Raising a lower bound a few operators at a time: 4 electrons in 5 orbitals of chlorocarbene with its C–H bond stretched to 1.25 Å

Chlorocarbene (CHCl, SMILES [CH]Cl), with its C–H bond stretched from 1.11 to 1.25 Å. Bond lengths in Å: C–Cl 1.64. We keep 4 electrons in 5 delocalized RHF/cc-pVDZ orbitals, named by their main parts, and freeze the other 20. Filled in the mean field: 1 = σ(C–Cl) + σ(C–H), 2 = σ(C–Cl) − σ(C–H). Empty: 3 = p(C), 4 = σ*(C–Cl) + σ*(C–H), 5 = σ*(C–Cl) − σ*(C–H).

Let a_p and b_p remove an up and a down electron from orbital p, and E_pq = a_p†a_q + b_p†b_q. Then H = Σ h_pq E_pq + ½ Σ (pq|rs) (E_pq E_rs − δ_qr E_ps) is defined by these rounded integrals, with h_pq = h_qp and (pq|rs) = (qp|rs) = (rs|pq). Any others are set to zero. That can drop small repulsion integrals, apart from their mean field, which we add to h. With that and the rounding, this H is only a model of the active space. Energies are in millihartree.
h11 = −2425, h22 = −2002, h33 = −1665, h44 = −1437, h55 = −1340, h12 = 17, h14 = −211, h15 = 21, h24 = 53, h25 = −132, h45 = 16
(11|11) = 653, (11|22) = 443, (11|33) = 467, (11|44) = 548, (11|55) = 428, (22|22) = 574, (22|33) = 445, (22|44) = 439, (22|55) = 538, (33|33) = 566, (33|44) = 467, (33|55) = 467, (44|44) = 518, (44|55) = 442, (55|55) = 557
(12|12) = 75, (13|13) = 27, (14|14) = 118, (15|15) = 24, (23|23) = 23, (24|24) = 45, (25|25) = 131, (34|34) = 35, (35|35) = 20, (45|45) = 57
(11|12) = 57, (11|14) = 51, (11|15) = −24, (11|24) = −56, (11|25) = 59, (11|45) = 38, (22|12) = −74, (22|14) = 69, (22|15) = 10, (22|24) = 24, (22|25) = 14, (22|45) = −55, (33|14) = 107, (33|24) = −15, (33|25) = 113, (33|45) = 17, (44|12) = 18, (44|14) = 72, (44|15) = −15, (44|24) = −36, (44|25) = 62, (44|45) = 20, (55|12) = −54, (55|14) = 81, (55|15) = 22, (55|24) = 33, (55|25) = 35, (55|45) = −38
(12|14) = −35, (12|24) = −21, (12|25) = 18, (12|45) = 54, (13|23) = −12, (13|34) = 27, (14|15) = 14, (14|25) = 60, (14|45) = −13, (15|24) = 29, (15|25) = −17, (23|34) = −11, (23|35) = 18, (24|25) = −31, (24|45) = −19, (25|45) = 44

E₀ is the lowest energy of this finite-basis H for 4 electrons with total spin 0. ⟨H⟩ is linear in the moments γ_pq = ⟨E_pq⟩ and Γ(pq|rs) = ⟨E_pq E_rs⟩ − δ_qr γ_ps, the spin-free one- and two-electron reduced density matrices (RDMs). As H is real, we can take the state to be real, with γ_pq = γ_qp and Γ(pq|rs) = Γ(rs|pq) = Γ(qp|sr). Minimizing ⟨H⟩ over all values of the moments that meet a chosen set of necessary conditions is a semidefinite program, and gives a lower bound (the variational 2-RDM method, or bootstrap).

Our operators are the excitations E_pq, the triplet excitations M_pq = √6 b_p†a_q, the singlet pairs S_pq = b_q a_p + b_p a_q, the triplet pairs T_pq = √6 a_q a_p, the hole pairs S† and T†, and c_p = √2 a_p and c†. The square roots only clear fractions. Averaging a state over all directions of its spin leaves γ and Γ unchanged, so we always do so, for trial states too. Then γ and Γ determine the averages of our operators' products. Normal ordering gives
⟨S_pq†S_rs⟩ = Γ(pr|qs) + Γ(ps|qr)
⟨T_pq†T_rs⟩ = Γ(pr|qs) − Γ(ps|qr)
For holes, add 2δ_pq w_rs + 2δ_rs w_pq − δ_ps w_rq − δ_rq w_ps to each Γ(pq|rs), where w = δ − γ.

The N-representability conditions that we impose are:
- Sum rules, two for the number of electrons and one for the total spin: Σ γ_pp = 4, Σ_r Γ(pq|rr) = 3γ_pq and Σ_r Γ(pr|rq) = 0.
- Box bounds: 0 ≤ γ_pp ≤ 2, 0 ≤ Γ(pp|qq) ≤ 4, and any other γ is within ±1 and Γ within ±2.
- ⟨A†A⟩ ≥ 0 for each single operator A above.
- The square O†O has ⟨O†O⟩ ≥ 0 for every real combination O of the operators in a chosen basis, so that their moment matrix ⟨A†B⟩ is positive semidefinite. It has a block for each type of operator, and the constant 1 counts as type E. Complete blocks give the P (S, T), Q (S†, T†) and G (E, M) conditions.

This H is small enough to diagonalize, so we do that first. To make a trial state, we take the main kets of the exact lowest state, and optimize and round their amplitudes. This trial state, which we don't normalize, gives an upper bound. In its kets, pq creates the singlet pair a_p†b_q† + a_q†b_p†, and pp creates a_p†b_p†.
ψ = 500|11 22⟩ − 48|11 55⟩ − 31|22 44⟩ − 16|11 44⟩ + 14|11 45⟩ + 11|12 45⟩ − 10|11 33⟩ − 8|22 33⟩ − 6|12 55⟩ − 6|14 25⟩ − 5|12 33⟩ − 5|22 55⟩ − 4|22 45⟩ + 4|44 55⟩
Its energy is U ≈ −6035.859, and its correlation energy, counted from its first ket, is 31. The orbitals hold 1.99, 1.97, 0.00, 0.01 and 0.02 electrons, each rounded separately. By the gap we mean U minus the lower bound, and by a gain or loss a rise or fall of the lower bound. We also solve with complete blocks beforehand, and use that bound and E₀ to judge our progress and decide when to stop.

We start with these operators in the basis:
Complete blocks: E, M
The bound is then −6043.27.

At each step we look for single operators or small groups that would rule out the current minimizer, and shortlist them, mainly by cheap estimates that use ψ. We try each candidate by solving again, and keep the one that raises the bound most per operator. Those that we show or work through are picked afterwards: the winner, and a sample that favours large gains and violations. Choices are made before rounding, and ties or very near ties are broken arbitrarily. Gains, losses and computed bounds follow from the rounded gaps, so a very small gain or loss shows as zero. Moments, matrix entries, weights and other diagnostics are each rounded from unrounded values, so they can disagree in the last digits, or show as zero when small. Numbers are computed in floating point unless they are called proved. Proved bounds are rounded outwards, and the windows between them come from the printed numbers, as do percentages. By the minimizer we mean the optimal moments, taken near their analytic centre if they aren't unique.

The dual solution is a certificate: it writes ⟨H⟩ as the bound plus nonnegative terms, such as weighted squares. A term's slack is its value in ψ, so the slacks add up to the gap and show where the bound, or ψ, falls short. In a tight certificate, an operator's square can therefore have a large weight only if the operator nearly annihilates ψ. A certificate's split into squares isn't unique, so squares that we quote in different places can come from different splits. If a square averages to −v at the minimizer, forcing it up to zero should raise the bound by about kv²/2, where k is its stiffness. A new operator often gains more than that, since it allows other squares too. One extra solve gives the stiffness of every square: 1/k = gᵀ(∇²Φ)⁻¹g, where g is the gradient of that average with respect to the independent moments, and Φ = −μ Σ log det is the interior-point solver's barrier, summed over the blocks and scalar inequalities, at the central path's point with μ = gap/200.

Step 1. The gap is 7.41. We try 22 candidates, and show 6.
Terms with most slack, taking at most one from each block: the square of E12 − 0.76 E14 + 0.72 E24 + 0.37 E45 + … with weight 102 has 1.5; the square of M13 − 0.79 M23 + 0.29 M43 − 0.28 M53 + … with weight 30 has 0.8.
The off-diagonal moments that lower the minimizer's energy most, relative to ψ, are Γ(14|14) = −0.18 (−0.12 in ψ; coefficient 118 in ⟨H⟩, counting every term with this moment), γ14 = 0.011 (0.000 in ψ; coefficient −422 in ⟨H⟩) and Γ(24|24) = −0.17 (−0.06 in ψ; coefficient 45 in ⟨H⟩).
add | lowest eigenvector of the enlarged matrix | eigenvalue −v | eigenvector's square in ψ | k | kv²/2 | gain
S11, S22, S33, S55 | 0.7 S33 + 0.7 S55 + 0.1 S22 + 0.08 S11 | −0.080 | 0.024 | 820 | 2.6 | 1.89
S22, S33 | S33 + 0.07 S22 | −0.0081 | 0.011 | 1800 | 0.06 | 0.03
S22, S33, S55 | 0.7 S55 + 0.7 S33 + 0.1 S22 | −0.053 | 0.010 | 1200 | 1.7 | 0.80
S11†, S33†, S44† | S11† + 0.09 S44† + 0.06 S33† | −0.015 | 0.012 | 8000 | 0.90 | 1.14
S14†, S25† | 0.9 S14† + 0.5 S25† | −0.0019 | 0.0024 | 26000 | 0.05 | 0.06
T15, T24, T25 | 0.7 T25 − 0.6 T24 − 0.3 T15 | −0.013 | 0.0042 | 5100 | 0.43 | 0.54
We keep S11, S22, S33 and S55.

Step 2. The gap is 5.52. We try 22 candidates, and show 9.
Terms with most slack: the square of E12 + 0.66 E24 + 0.53 E45 − 0.42 E14 + … with weight 107 has 1.1; the square of S55 + 0.84 S33 + 0.14 S22 + 0.07 S11 with weight 37 has 0.5; the square of M24 − 0.72 M55 + 0.63 M14 + 0.63 M12 + … with weight 26 has 0.5.
Off the diagonal, the energy is lowered most by Γ(14|14) = −0.16 (−0.12 in ψ; coefficient 118 in ⟨H⟩), γ14 = 0.010 (0.000 in ψ; coefficient −422 in ⟨H⟩), Γ(24|24) = −0.15 (−0.06 in ψ; coefficient 45 in ⟨H⟩) and Γ(25|25) = −0.207 (−0.189 in ψ; coefficient 131 in ⟨H⟩).
The minimizer has Γ(13|13) = −0.10 (−0.03 in ψ; coefficient 27 in ⟨H⟩) and Γ(23|43) = 0.004 (0.000 in ψ; coefficient −22 in ⟨H⟩). For A = S33, B = S24, C = S11 and D = S22,
⟨A†A⟩ = 2Γ(33|33) = 0.0159
⟨A†B⟩ = 2Γ(23|43) = 0.0077, ⟨B†B⟩ = Γ(22|44) + Γ(24|42) = 0.003
⟨A†C⟩ = 2Γ(13|13) = −0.199, ⟨B†C⟩ = 2Γ(12|14) = 0.01, ⟨C†C⟩ = 2Γ(11|11) = 3.96
⟨A†D⟩ = 2Γ(23|23) = −0.15, ⟨B†D⟩ = 2Γ(22|24) = 0.00, ⟨C†D⟩ = 2Γ(12|12) = 0.01, ⟨D†D⟩ = 2Γ(22|22) = 3.93
So O = A − 0.8B + 0.05C + 0.04D has ⟨O†O⟩ = −0.011, against 0.012 in ψ.
Adding S24 would give the enlarged matrix the lowest eigenvalue −0.0067, whose eigenvector's square has stiffness 2400, which suggests a gain of 0.05. It gains 0.05.
Other candidates:
add | eigenvector | −v | in ψ | k | kv²/2 | gain
S12 | 0.9 S33 + 0.4 S55 + 0.08 S22 − 0.05 S12 + … | −0.0048 | 0.0086 | 18000 | 0.21 | 0.32
S25 | 0.7 S33 + 0.7 S25 + 0.04 S55 + 0.04 S11 + … | −0.011 | 0.0066 | 2200 | 0.13 | 0.13
S44 | 0.8 S44 + 0.5 S33 + 0.4 S55 + 0.1 S22 + … | −0.041 | 0.015 | 1100 | 0.92 | 1.55
S11†, S33†, S44† | S11† + 0.08 S44† + 0.05 S33† | −0.010 | 0.0073 | 7100 | 0.36 | 0.42
T14, T24, T25 | 0.8 T25 + 0.5 T14 − 0.4 T24 | −0.0088 | 0.0027 | 10000 | 0.39 | 0.49
T15, T24, T25 | 0.7 T25 − 0.6 T24 − 0.3 T15 | −0.0095 | 0.0032 | 6500 | 0.29 | 0.49
T34, T35 | 0.9 T35 + 0.5 T34 | −0.0062 | 0 | 5600 | 0.11 | 0.21
T14†, T24†, T25† | T14† + 0.2 T24† + 0.1 T25† | −0.0013 | 0.0041 | 12000 | 0.01 | 0.02
We keep S44, which takes a singlet pair from σ*(C–Cl) + σ*(C–H). To see why S44 and S11 go together, note that S44|22 44⟩ = S11|11 22⟩. These kets have amplitudes −31 and 500 in ψ, so they cancel in S44 + 0.062 S11. Its square averages to 0.0041 in ψ, against 0.019 for S44 alone. The new certificate has S44 in the square of S44 + 0.48 S33 + 0.17 S55 + 0.09 S11 + 0.09 S22, with weight 67, and its cross terms with S44 supply 24 of the coefficient 45 of Γ(24|24) in ⟨H⟩.

Step 3. The gap is 3.97. We try 22 candidates, and show 9.
Terms with most slack: the square of E54 + 0.8 E11 + 0.68 E21 − 0.64 E22 + … with weight 92 has 0.8; the square of T25 with weight 96 has 0.45.
Off the diagonal, the energy is lowered most by γ14 = 0.008 (0.000 in ψ; coefficient −422 in ⟨H⟩), Γ(14|14) = −0.147 (−0.123 in ψ; coefficient 118 in ⟨H⟩), Γ(25|25) = −0.204 (−0.189 in ψ; coefficient 131 in ⟨H⟩) and Γ(24|24) = −0.10 (−0.06 in ψ; coefficient 45 in ⟨H⟩).
The minimizer has Γ(12|45) = −0.010 (−0.006 in ψ; coefficient 108 in ⟨H⟩) and Γ(22|55) = 0.001 (0.005 in ψ). For A = T25, B = T14 and C = T24,
⟨A†A⟩ = Γ(22|55) − Γ(25|52) = 0
⟨A†B⟩ = Γ(12|45) − Γ(15|42) = −0.011, ⟨B†B⟩ = Γ(11|44) − Γ(14|41) = 0.012
⟨A†C⟩ = Γ(22|45) − Γ(24|52) = 0.009, ⟨B†C⟩ = Γ(12|44) − Γ(14|42) = 0.005, ⟨C†C⟩ = Γ(22|44) − Γ(24|42) = 0.03
So O = A + 0.6B − 0.3C has ⟨O†O⟩ = −0.013, against 0.0011 in ψ.
Adding T14, T24 and T25 would give eigenvalue −0.010 and stiffness 17000, so we expect 0.85. They gain 1.01.
Other candidates:
add | eigenvector | −v | in ψ | k | kv²/2 | gain
S12, S45 | 0.7 S45 − 0.7 S33 − 0.3 S55 + 0.07 S12 + … | −0.023 | 0.0019 | 2200 | 0.58 | 0.98
S45 | 0.7 S45 − 0.6 S33 − 0.3 S55 − 0.08 S44 + … | −0.012 | 0.0085 | 2600 | 0.19 | 0.22
S11†, S44†, S55† | S11† + 0.07 S44† + 0.03 S55† | −0.0077 | 0.0035 | 4700 | 0.14 | 0.18
T13, T23 | 0.9 T23 − 0.5 T13 | −0.0053 | 0.00044 | 9900 | 0.14 | 0.19
T14, T25 | 0.9 T25 + 0.5 T14 | −0.0070 | 0.00046 | 22000 | 0.54 | 0.65
T15, T24, T25 | 0.8 T25 − 0.5 T24 − 0.3 T15 | −0.0082 | 0.0015 | 9600 | 0.32 | 0.66
T15, T25 | T25 − 0.1 T15 | −0.0011 | 0.0033 | 100000 | 0.06 | 0.10
T14†, T24†, T25† | T14† + 0.3 T25† + 0.1 T24† | −0.0033 | 0.0033 | 17000 | 0.09 | 0.13
We keep S12 and S45. Note that S45|12 45⟩ = −2 S12|11 22⟩ and S45|14 25⟩ = S12|11 22⟩. In ψ, |12 45⟩, |14 25⟩ and |11 22⟩ have amplitudes 11, −6 and 500, so they cancel in S45 + 0.056 S12. Its square averages to 0.0034 in ψ, against 0.010 for S45 alone. The new certificate has S12 in the square of S45 − 0.6 S55 − 0.24 S33 + 0.08 S12 + …, with weight 128, and its cross terms with S12 supply 20 of the coefficient 120 of Γ(14|25) in ⟨H⟩.

Step 4. The gap is 2.994. We try 22 candidates, and show 7.
Slack in each block or other part of the certificate, leaving out any that rounds to zero: single operators 0.31, E 1.54, M 0.82, S 0.32.
(a) The minimizer has Γ(22|55) = 0.0013 (0.0047 in ψ) and Γ(12|45) = −0.0076 (−0.0059 in ψ; coefficient 108 in ⟨H⟩). For A = T25 and B = T14,
⟨A†A⟩ = Γ(22|55) − Γ(25|52) = 0
⟨A†B⟩ = Γ(12|45) − Γ(15|42) = −0.0091, ⟨B†B⟩ = Γ(11|44) − Γ(14|41) = 0.011
So O = A + 0.6B has ⟨O†O⟩ = −0.0070, against 0.00062 in ψ.
Adding T14 and T25 would give eigenvalue −0.0052 and stiffness 17000, so we expect 0.23. They gain 0.305.
(b) The minimizer has Γ(25|25) = −0.209 (−0.189 in ψ; coefficient 131 in ⟨H⟩) and Γ(35|35) = 0.0063 (0.0045 in ψ; coefficient 20 in ⟨H⟩). For A = S55, B = S33, C = S14 and D = S22,
⟨A†A⟩ = 2Γ(55|55) = 0.0464
⟨A†B⟩ = 2Γ(35|35) = 0.01256, ⟨B†B⟩ = 2Γ(33|33) = 0.0068
⟨A†C⟩ = 2Γ(15|45) = 0.0011, ⟨B†C⟩ = 2Γ(13|43) = −0.0031, ⟨C†C⟩ = Γ(11|44) + Γ(14|41) = 0.0063
⟨A†D⟩ = 2Γ(25|25) = −0.4178, ⟨B†D⟩ = 2Γ(23|23) = −0.091, ⟨C†D⟩ = 2Γ(12|42) = 0.003, ⟨D†D⟩ = 2Γ(22|22) = 3.93
So O = A − 0.8B − 0.5C + 0.09D has ⟨O†O⟩ = −0.0019, against 0.0025 in ψ.
Adding S14 would give eigenvalue −0.0012 and stiffness 14000, so we expect 0.010. It gains 0.026.
Gains from other candidates: S25 → 0.073; S11†, S33† and S44† → 0.133; T14, T24 and T25 → 0.395; T23 and T35 → 0.004; T14†, T15† and T25† → 0.006.
We keep T14 and T25. Since T14 takes an electron from the nearly empty σ*(C–Cl) + σ*(C–H), it nearly annihilates ψ, and its square averages to only 0.013 there. The new certificate has T14 in the square of T25 + 0.41 T14, with weight 102, and its cross terms with T14 supply 84 of the coefficient 108 of Γ(12|45) in ⟨H⟩.

Step 5. The gap is 2.689. We try 12 candidates, and show 8.
Terms with most slack: the square of E12 + 0.98 E45 + 0.39 E11 − 0.51 + … with weight 81 has 0.6; the square of M55 − M45 − M12 − 0.82 M54 + … with weight 12 has 0.5.
(a) The minimizer has Γ(14|14) = −0.138 (−0.123 in ψ; coefficient 118 in ⟨H⟩). For A = S11† and B = S44†,
⟨A†A⟩ = 4 − 4γ11 + 2Γ(11|11) = 0.0154
⟨A†B⟩ = 2Γ(14|14) = −0.276, ⟨B†B⟩ = 4 − 4γ44 + 2Γ(44|44) = 3.96
So O = A + 0.07B has ⟨O†O⟩ = −0.0038, against 0.0022 in ψ.
Adding S11† and S44† would give eigenvalue −0.0039 and stiffness 11000, so we expect 0.084. They gain 0.084.
(b) The minimizer has Γ(22|55) = 0.0025 (0.0047 in ψ) and Γ(22|45) = 0.0024 (0.0009 in ψ; coefficient −110 in ⟨H⟩). For A = T25, B = T24 and C = T15,
⟨A†A⟩ = Γ(22|55) − Γ(25|52) = 0.0018
⟨A†B⟩ = Γ(22|45) − Γ(24|52) = 0.0031, ⟨B†B⟩ = Γ(22|44) − Γ(24|42) = 0.024
⟨A†C⟩ = Γ(12|55) − Γ(15|52) = 0.0074, ⟨B†C⟩ = Γ(12|54) − Γ(14|52) = −0.033, ⟨C†C⟩ = Γ(11|55) − Γ(15|51) = 0.065
So O = A − 0.6B − 0.4C has ⟨O†O⟩ = −0.0046, against 0.0023 in ψ.
Adding T15 and T24 would give eigenvalue −0.0030 and stiffness 36000, so we expect 0.16. They gain 0.249, and separately they gain 0.000 and 0.090.
(c) The minimizer has Γ(14|14) = −0.138 (−0.123 in ψ; coefficient 118 in ⟨H⟩) and Γ(13|13) = −0.058 (−0.031 in ψ; coefficient 27 in ⟨H⟩). For A = S11†, B = S44† and C = S33†,
⟨A†A⟩ = 4 − 4γ11 + 2Γ(11|11) = 0.0154
⟨A†B⟩ = 2Γ(14|14) = −0.276, ⟨B†B⟩ = 4 − 4γ44 + 2Γ(44|44) = 3.96
⟨A†C⟩ = 2Γ(13|13) = −0.12, ⟨B†C⟩ = 2Γ(34|34) = 0.01, ⟨C†C⟩ = 4 − 4γ33 + 2Γ(33|33) = 3.99
So O = A + 0.07B + 0.03C has ⟨O†O⟩ = −0.0074, against 0.0020 in ψ.
Adding S11†, S33† and S44† would give eigenvalue −0.0071 and stiffness 10000, so we expect 0.25. They gain 0.227.
Gains from other candidates: S14 → 0.028; S24 → 0.027; S25 → 0.087; S11†, S22† and S44† → 0.240; T24 → 0.090.
We keep T15 and T24. Since T15 takes an electron from the nearly empty σ*(C–Cl) − σ*(C–H), it nearly annihilates ψ, and its square averages to only 0.066 there. The new certificate has T15 in the square of T25 − 0.3 T24 + 0.3 T14 − 0.17 T15, with weight 144, and its cross terms with T15 supply −49 of the coefficient −108 of Γ(12|55) in ⟨H⟩.

Step 6. The gap is 2.440. We try 13 candidates, and show 6.
add | eigenvector | −v | in ψ | k | kv²/2 | gain
S14 | 0.8 S33 + 0.4 S14 + 0.3 S44 + 0.2 S55 + … | −0.0012 | 0.0021 | 19000 | 0.014 | 0.041
S25 | 0.6 S25 + 0.5 S33 + 0.5 S44 + 0.3 S45 + … | −0.0058 | 0.0026 | 3700 | 0.062 | 0.107
S11†, S22†, S44† | 0.9 S11† + 0.4 S22† + 0.08 S44† | −0.013 | 0.010 | 2500 | 0.21 | 0.229
S11†, S22†, S44†, S55† | 0.7 S11† + 0.7 S22† + 0.09 S55† + 0.08 S44† | −0.035 | 0.0051 | 990 | 0.61 | 0.449
S11†, S22†, S55† | 0.8 S22† + 0.6 S11† + 0.09 S55† | −0.012 | 0.022 | 1100 | 0.079 | 0.070
S11†, S44† | S11† + 0.07 S44† | −0.0047 | 0.0021 | 11000 | 0.12 | 0.117
We keep S11†, S22†, S44† and S55†. Note that S11†|22 44⟩ = S44†|11 22⟩. These kets have amplitudes −31 and 500 in ψ, so they cancel in S11† + 0.062 S44†. Its square averages to 0.0019 in ψ, against 0.017 for S11† alone. The new certificate has S44† in the square of S11† + 0.45 S22† + 0.08 S44† + 0.05 S55†, with weight 25.

Step 7. The gap is 1.991. We try 13 candidates, and show 5.
add | eigenvector | −v | in ψ | k | kv²/2 | gain
S14 | 0.9 S33 + 0.4 S14 + 0.2 S44 + 0.05 S45 + … | −0.0010 | 0.0021 | 18000 | 0.009 | 0.030
S25 | 0.6 S25 + 0.5 S33 + 0.5 S44 + 0.3 S45 + … | −0.0077 | 0.0028 | 3200 | 0.095 | 0.122
S24† | 0.9 S11† + 0.4 S22† − 0.1 S24† + 0.07 S44† + … | −0.00046 | 0.0027 | 40000 | 0.004 | 0.011
S25† | 0.9 S11† + 0.5 S25† + 0.2 S22† + 0.06 S44† + … | −0.0026 | 0.0033 | 2600 | 0.009 | 0.016
S33† | 0.9 S11† + 0.5 S22† + 0.08 S44† + 0.04 S33† + … | −0.0054 | 0.0014 | 16000 | 0.23 | 0.165
We keep S33†, which puts a singlet pair into p(C).

Step 8. The gap is 1.826. We try 21 candidates, and show 6.
Slack by part: E 1.16, M 0.48, S 0.10, S† 0.03, T 0.06.
Terms with most slack: the square of E12 + 0.95 E45 + 0.83 E11 − 1.22 + … with weight 109 has 0.51; the square of M44 + 0.46 M11 + 0.36 M45 + 0.3 M54 + … with weight 55 has 0.21.
add | eigenvector | −v | in ψ | k | kv²/2 | gain
S14, S25 | 0.6 S25 + 0.5 S33 + 0.5 S14 + 0.3 S44 + … | −0.010 | 0.0013 | 4400 | 0.22 | 0.232
S25 | 0.6 S25 + 0.5 S33 + 0.5 S44 + 0.3 S45 + … | −0.0068 | 0.0026 | 3200 | 0.074 | 0.090
S12†, S45† | 0.6 S22† − 0.6 S11† − 0.5 S12† − 0.07 S45† + … | −0.0047 | 0.00035 | 5800 | 0.064 | 0.108
S14†, S25†, S45† | 0.6 S11† + 0.6 S25† + 0.5 S14† − 0.3 S22† + … | −0.0078 | 0.0020 | 3500 | 0.11 | 0.079
S15† | 0.9 S11† + 0.3 S22† − 0.2 S15† + 0.07 S44† + … | −0.00028 | 0.00093 | 51000 | 0.002 | 0.005
T13, T23, T34 | 0.8 T13 − 0.6 T23 + 0.3 T34 | −0.00027 | 0.00050 | 15000 | 0.001 | 0.001
We keep S14 and S25. The new certificate has S14 in the square of S25 + 0.98 S33 + 0.89 S14 + 0.27 S45 + …, with weight 15, and its cross terms with S14 supply all of the coefficient 54 of Γ(13|43) in ⟨H⟩.

With 18 operators added, the bound is −6037.453 and the gap is 1.594. We stop here, because little is left to gain in this way.

To judge what completing one block would gain, we can add up kv²/2 over the negative eigenvectors that it would have at the last minimizer:
block | lowest eigenvalue | Σ kv²/2 | gain
S | −0.00021 | 0.003 | 0.010
S† | −0.0084 | 0.17 | 0.201
T | −0.00056 | 0.005 | 0.009
T† | 0.0027 | 0 | 0.000
Completing every block, which gives all of P, Q and G, would leave a gap of 1.364. Adding the T1 and T2 conditions as well, ⟨O†O + OO†⟩ ≥ 0 for every cubic O, would leave 0.118.

To see which of the first 7 choices still matter, we take each out of the final basis in turn:
operators | gain when added | loss if removed now
S11, S22, S33, S55 | 1.89 | 2.60
S44 | 1.55 | 1.208
S12, S45 | 0.98 | 0.444
T14, T25 | 0.305 | 0.636
T15, T24 | 0.249 | 0.233
S11†, S22†, S44†, S55† | 0.449 | 0.681
S33† | 0.165 | 0.158

Call an orbital full if it holds over 1.5 electrons in ψ, empty if under 0.5, and otherwise half-full. This is what the bound loses when a whole class of operators is taken out of the basis, leaving aside the constant and any linear operators:
block | takes electrons from | puts them into | operators | loss
E | full | full | 4 | 3.11
E | empty | full | 6 | 26.88
E | full | empty | 6 | 26.88
E | empty | empty | 9 | 3.02
M | full | full | 4 | 0.145
M | empty | full | 6 | 2.25
M | full | empty | 6 | 2.07
M | empty | empty | 9 | 0.467
S | full, full | – | 3 | 2.41
S | empty, full | – | 2 | 0.232
S | empty, empty | – | 4 | 2.60
S† | – | full, full | 2 | 0.681
S† | – | empty, empty | 3 | 0.681
T | empty, full | – | 4 | 0.636

A cheaper search takes the candidate with the highest score per operator at each step, without trying the others. Let −v be the lowest eigenvalue that the candidate's block would have at the minimizer, and s the average in ψ of that eigenvector's square. To offset the factors √6, we divide the violations in blocks M, T and T† by 3 before comparing them. From the same start, each score picks up to 15 operators, and stops sooner if it finds no candidate that fits. These are its picks, and the gap after each:
By the violation v: S11, S22, S33 and S55 → 5.52; S44 → 3.97; S45 → 3.75; S12 → 2.994; S25 → 2.921; S11†, S22†, S44† and S55† → 2.775; S33† → 2.619; S14 → 2.230; S45† → 2.211.
By the relative violation v/(v + s): T34 and T35 → 7.25; S13 and S23 → 7.18; T23 → 7.18; T13 → 7.16; S22 and S55 → 7.04; S33 → 6.40; S11 → 5.24; S35 → 5.23; S34 → 5.22; S44 → 3.64; S25 → 3.60; S14 → 3.33.
By their product v²/(v + s): S11, S22, S33 and S55 → 5.52; S44 → 3.97; S12 and S45 → 2.994; S11†, S22†, S44† and S55† → 2.818; S33† → 2.672; S14 and S25 → 2.230; S45† → 2.211.
By the estimate kv²/2, capped at gap × v/(v + s): S11, S22, S33 and S55 → 5.52; S44 → 3.97; T14, T24 and T25 → 2.962; T15 → 2.747; S11†, S22†, S44† and S55† → 2.333; S33† → 2.202; S12 → 1.903.
The search above left 1.991 after 15 operators.

The sum-of-squares certificate for the conditions that we chose, rounded to rational numbers and verified in exact arithmetic, proves E₀ ≥ −6037.453. These are some of its main squares:
weight | operator | slack
371 | E14 + 0.3 E25 + 0.15 E15 + 0.34 + … | 0.10
264 | E25 − 0.31 E24 − 0.21 E15 + 0.43 + … | 0.11
116 | M44 + 0.75 M11 + 0.63 M55 + 0.6 M22 + … | 0.10
105 | E12 + 0.96 E45 + 0.84 E11 − 1.26 + … | 0.50
67 | M14 + 0.53 M25 + 0.24 M15 + 0.2 M24 + … | 0.05
47 | M25 − 0.49 M24 − 0.45 M15 + 0.28 M55 + … | 0.03
The sum M44 + M55 is √6 times the spin-lowering operator of σ*(C–Cl) + σ*(C–H) and σ*(C–Cl) − σ*(C–H) together, whose spins largely cancel: its square averages to 0.0034 in ψ, against 0.015 for M44 alone.

With the trial state, we have proved −6037.453 ≤ E₀ ≤ −6035.858, a window of 1.595, or 5.1% of ψ's correlation energy. Our earlier diagonalization gave E₀ ≈ −6035.975, so the lower bound is off by 1.478 and the upper by 0.117.